Four electrons on a ring with a well

Four electrons (ħ = m = 1) move in the continuum on a ring of circumference 8, with −4 ≤ x ≤ 4, in the potential v(x) = −0.2χ[−0.5, 0.5], where χ is 1 on its interval and 0 elsewhere. They have the softened Coulomb repulsion w(r) = 2/√(r² + 0.25) along the chord r = (8/π)|sin(πΔx/8)|. E is the lowest singlet without flux. What does a flux Φ of half a quantum do?

Bounds, including those on w and one-electron levels, are rounded outwards (lower ones down, upper ones up). Gaps come from the printed numbers.

The lowest one-electron levels are:
Φ | orbital | free wavenumber | energy to first order in v | certified at least
0 | 1 | 0 | 0 − 0.025 | −0.031
0 | 2, 3 | ±(1/4)π | 0.308 − 0.025 ± 0.023 | 0.262, 0.305
0 | 4, 5 | ±(1/2)π | 1.234 − 0.025 ± 0.016 | 1.194, 1.224
½ | 1, 2 | ±(1/8)π | 0.077 − 0.025 ± 0.024 | 0.022, 0.076
½ | 3, 4 | ±(3/8)π | 0.694 − 0.025 ± 0.020 | 0.651, 0.688
Dropping w gives E ≥ −2 × 0.031 + 2 × 0.262 = 0.462, and w ≥ w(8/π) ≥ 0.770 for each of six pairs raises that to 5.082.

A preliminary trial state gives E ≤ 7.79. Bazley's inequality w ≥ P[P(w + c)⁻¹P]⁻¹P − c holds for any projection P and shift c > 0. If P keeps the orbital products with energy under the cutoff 7.79 + 6c, all others stay at or above 7.79, and a finite matrix gives the bound. Projected singly, the pairs in the orbitals (1,1,2,2), even or odd under exchange, would trade means for harmonic means:
pair | number | ⟨w⟩ | 1/⟨1/(w + 0.3)⟩ − 0.3
(1,1) even | 1 | 1.534 | 1.222
(1,2) odd | 3 | 1.487 − 0.544 ≈ 0.943 | 0.902
(1,2) even | 1 | 1.487 + 0.544 ≈ 2.031 | 1.643
(2,2) even | 1 | 1.659 | 1.252
First order is about 0.462 + 1.534 + 3 × 0.943 + 2.031 + 1.659 ≈ 8.515. The cutoff 9.59 keeps 411 singlets and gives 7.740. The best trial state's main configurations in the first eight orbitals have these uncertified weights.
orbitals | energy | in that matrix's lowest state | in the best trial state
(1,1,2,2) | −2 × 0.031 + 2 × 0.262 = 0.462 | 0.4309 | 0.4364
(2,2,3,3) | 2 × 0.262 + 2 × 0.305 = 1.134 | 0.2578 | 0.2547
(1,1,3,3) | −2 × 0.031 + 2 × 0.305 = 0.548 | 0.0894 | 0.0836
(1,2,3,5) | −0.031 + 0.262 + 0.305 + 1.224 = 1.760 | 0.0493 | 0.0498
(1,1,4,4) | −2 × 0.031 + 2 × 1.194 = 2.326 | 0.0375 | 0.0380
(1,1,5,5) | −2 × 0.031 + 2 × 1.224 = 2.386 | 0.0332 | 0.0337
(1,2,2,4) | −0.031 + 2 × 0.262 + 1.194 = 1.687 | 0.0314 | 0.0315
all others | – | 0.0705 | 0.0723

Rayleigh–Ritz gives upper bounds, and gaps are relative to w's effect, 7.29.
c | cutoff | states | lower | upper | gap | time
0.3 | 9.59 | 411 | 7.740 | 7.751 | 0.15% | 0.27 s
1.5 | 16.79 | 1228 | 7.7471 | 7.7487 | 0.022% | 1.6 s
At the fixed cutoff 9.59, c = 0.015 gives 7.7384, c = 0.15 gives 7.7392, c = 0.3 gives 7.7400 and c = 0.33 gives only the omitted states' 9.59 − 6 × 0.33 = 7.61. Altogether 7.7471 ≤ E ≤ 7.7487.

The same method encloses the other states.
state | bound without w | main orbitals and weight | lower | upper | minus E
lowest triplet at Φ = 0 | 0.505 | (1,1,2,3), 79% | 7.6219 | 7.6233 | [−0.1268, −0.1238]
lowest quintet at Φ = 0 | 1.730 | (1,2,3,4), 98% | 8.25175 | 8.25219 | [0.50305, 0.50509]
lowest singlet at Φ = ½ | 0.196 | (1,1,2,2), 77% | 7.4838 | 7.4849 | [−0.2649, −0.2622]
lowest triplet at Φ = ½ | 0.771 | (1,1,2,3), 47% | 7.8334 | 7.8363 | [0.0847, 0.0892]
lowest quintet at Φ = ½ | 1.437 | (1,2,3,4), 98% | 7.96416 | 7.96460 | [0.21546, 0.21750]
The flux lowers the ground state by between 0.1370 and 0.1395. The ground state is a triplet at Φ = 0 and a singlet at Φ = ½.

Other repulsions give:
w | ground state at Φ = 0 | at Φ = ½ | shift
0.2/√(r² + 0.25) | singlet [1.25597, 1.25650] | singlet [0.97915, 0.97969] | [−0.27735, −0.27628]
0.5/√(r² + 0.25) | triplet [2.3699, 2.3712] | singlet [2.1213, 2.1227] | [−0.2499, −0.2472]
1/√(r² + 0.25) | triplet [4.1644, 4.1690] | singlet [3.9605, 3.9659] | [−0.2085, −0.1985]
3/√(r² + 0.25) | triplet [10.9528, 10.9574] | singlet [10.8590, 10.8616] | [−0.0984, −0.0912]